Exact dimer ground states of a spin-(1, 1, ½) chain with one dimer and a lone spin per cell

Each cell n ∈ ℤ has spins aₙ, bₙ and cₙ of lengths 1, 1 and ½ (ħ = 1), in that order. With Tₙ = aₙ + bₙ,

H = D + λV, D = Σₙ 0.5 Tₙ², V = Σₙ [cₙ·Tₙ − aₙ₊₁·Tₙ].

Singlets on these dimers have energy 0. Bracket the range −λ₋ ≤ λ ≤ λ₊ in which no state is lower.

Bounds are rounded outwards (lower ones down, upper ones up), but values after ≈ are rounded to the nearest. Percentages come from the printed bounds.

If C is a spin, or a sum of spins, outside a dimer of total spin T, and has length at most ℓ, then −r T²/2 ≤ C·T ≤ ℓ T²/2, with r = 1 for ℓ = ½ and ℓ + 1 otherwise, the triplet being the worst case. H ≥ 0 as long as each dimer's term in D pays for its terms in λV.

For λ > 0, the terms of V, grouped by dimer, obey cₙ·Tₙ − aₙ₊₁·Tₙ ≥ −(1 + 1) Tₙ²/2, so λ₊ ≥ 1/2. H is also the sum of the translates of

0.5 T₁² + λ[c₁·T₁ − a₂·T₁],

which on a₁…a₂ first turns negative at |λ| = 0.5403 for total spin 3/2, 0.8804 for 5/2 and 3.0000 for 7/2 (and no sooner for any other), so λ₊ ≥ 0.54.

Any state with ⟨λV⟩ < 0 wins once |λ| > ⟨D⟩/|⟨V⟩|. Trial states that gained little or nothing are left out. As a product state that repeats every cell, couple a₁ + c₁ (spin 3/2) with b₁ to total spin ½, pointing up, so that ⟨a₁·b₁⟩ = −5/3, ⟨b₁·c₁⟩ = −5/6, ⟨aᶻ₁⟩ = 5/9, ⟨cᶻ₁⟩ = 5/18 and ⟨bᶻ₁⟩ = −1/3. Per cell this has ⟨D⟩ = 1/3 and ⟨V⟩ = −37/81, so λ₊ ≤ 27/37 ≈ 0.7297. The best state of a finite run, with singlets and unpolarized lone spins elsewhere, gives λ₊ ≤ 0.6759 on a₁…b₂ (total spin ½), 0.6212 on a₁…c₂ (0), 0.5941 on a₁…b₃ (0) and 0.5906 on a₁…c₃ (½). Matrix-product states of bond dimension χ give λ₊ ≤ 0.6094/1.0522 ≤ 0.5792 (χ = 8), 0.5929/1.0316 ≤ 0.5748 (χ = 16) and 0.5911/1.0301 ≤ 0.5739 (χ = 32). Sharing each term among its copies in a cluster, equally or optimally, gives these lower bounds on λ₊:

best cluster tried of each length | equal shares | optimized | short of 0.5739 by | time
a₁…a₂ | 0.540 | 0.540 | 5.9% | 0.03 s
c₁…a₃ | 0.540 | 0.540 | 5.9% | 0.03 s
b₁…a₃ | 0.540 | 0.540 | 5.9% | 0.04 s
a₁…a₃ | 0.540 | 0.556 | 3.1% | 0.2 s
c₁…a₄ | 0.540 | 0.556 | 3.1% | 0.3 s
a₁…c₃ | 0.480 | 0.558 | 2.8% | 4 s

So 0.558 ≤ λ₊ ≤ 0.5739. The lower bound comes from the row a₁…c₃, and the upper from the state with χ = 32, by separate certificates that are not printed.

For λ < 0, the terms of −V, grouped by dimer, obey aₙ₊₁·Tₙ − cₙ·Tₙ ≥ −(2 + 1/2) Tₙ²/2, so λ₋ ≥ 2/5. H is also the sum of the translates of

0.375 T₁² + 0.125 T₂² + λ[0.5 c₁·T₁ + 0.5 c₂·T₂ − a₂·T₁],

which on a₁…c₂ first turns negative at |λ| = 0.5837 for total spin 0, 0.4914 for 1, 0.46997 for 2 and 0.7223 for 3 (and no sooner for any other), so λ₋ ≥ 0.469.

As a product state that repeats every two cells, couple a₂ + c₂ (spin 3/2) with b₁ to total spin ½, pointing down, so that ⟨b₁·a₂⟩ = −5/3, ⟨b₁·c₂⟩ = −5/6, ⟨aᶻ₂⟩ = −5/9, ⟨cᶻ₂⟩ = −5/18 and ⟨bᶻ₁⟩ = 1/3; likewise a₃ + c₃ with b₂, pointing up. Per cell this has ⟨D⟩ = 59/27 and ⟨V⟩ = 208/81, so λ₋ ≤ 177/208 ≈ 0.8510. Finite runs give λ₋ ≤ 0.7670 on a₁…b₂ (total spin 3/2), 0.7172 on a₁…c₂ (2), 0.6441 on a₁…b₃ (2) and 0.6357 on a₁…c₃ (5/2). Matrix-product states give λ₋ ≤ 0.9524/1.5263 ≤ 0.624 (χ = 4), 0.7806/1.3405 ≤ 0.5824 (χ = 8) and 0.7133/1.2326 ≤ 0.5787 (χ = 16). The shares printed above for a₁…c₂ are rounded, so its optimized bound below is higher. Clusters give these lower bounds on λ₋:

best cluster tried of each length | equal shares | optimized | short of 0.5787 by | time
a₁…a₂ | 0.438 | 0.438 | 24% | 0.02 s
a₁…b₂ | 0.383 | 0.4579 | 21% | 0.03 s
a₁…c₂ | 0.421 | 0.4709 | 19% | 0.05 s
a₁…a₃ | 0.438 | 0.518 | 10% | 0.1 s
a₁…b₃ | 0.429 | 0.529 | 8.6% | 0.8 s
a₁…c₃ | 0.463 | 0.537 | 7.2% | 3 s

So 0.537 ≤ λ₋ ≤ 0.5787. The lower bound comes from the row a₁…c₃, and the upper from the state with χ = 16, by separate certificates that are not printed.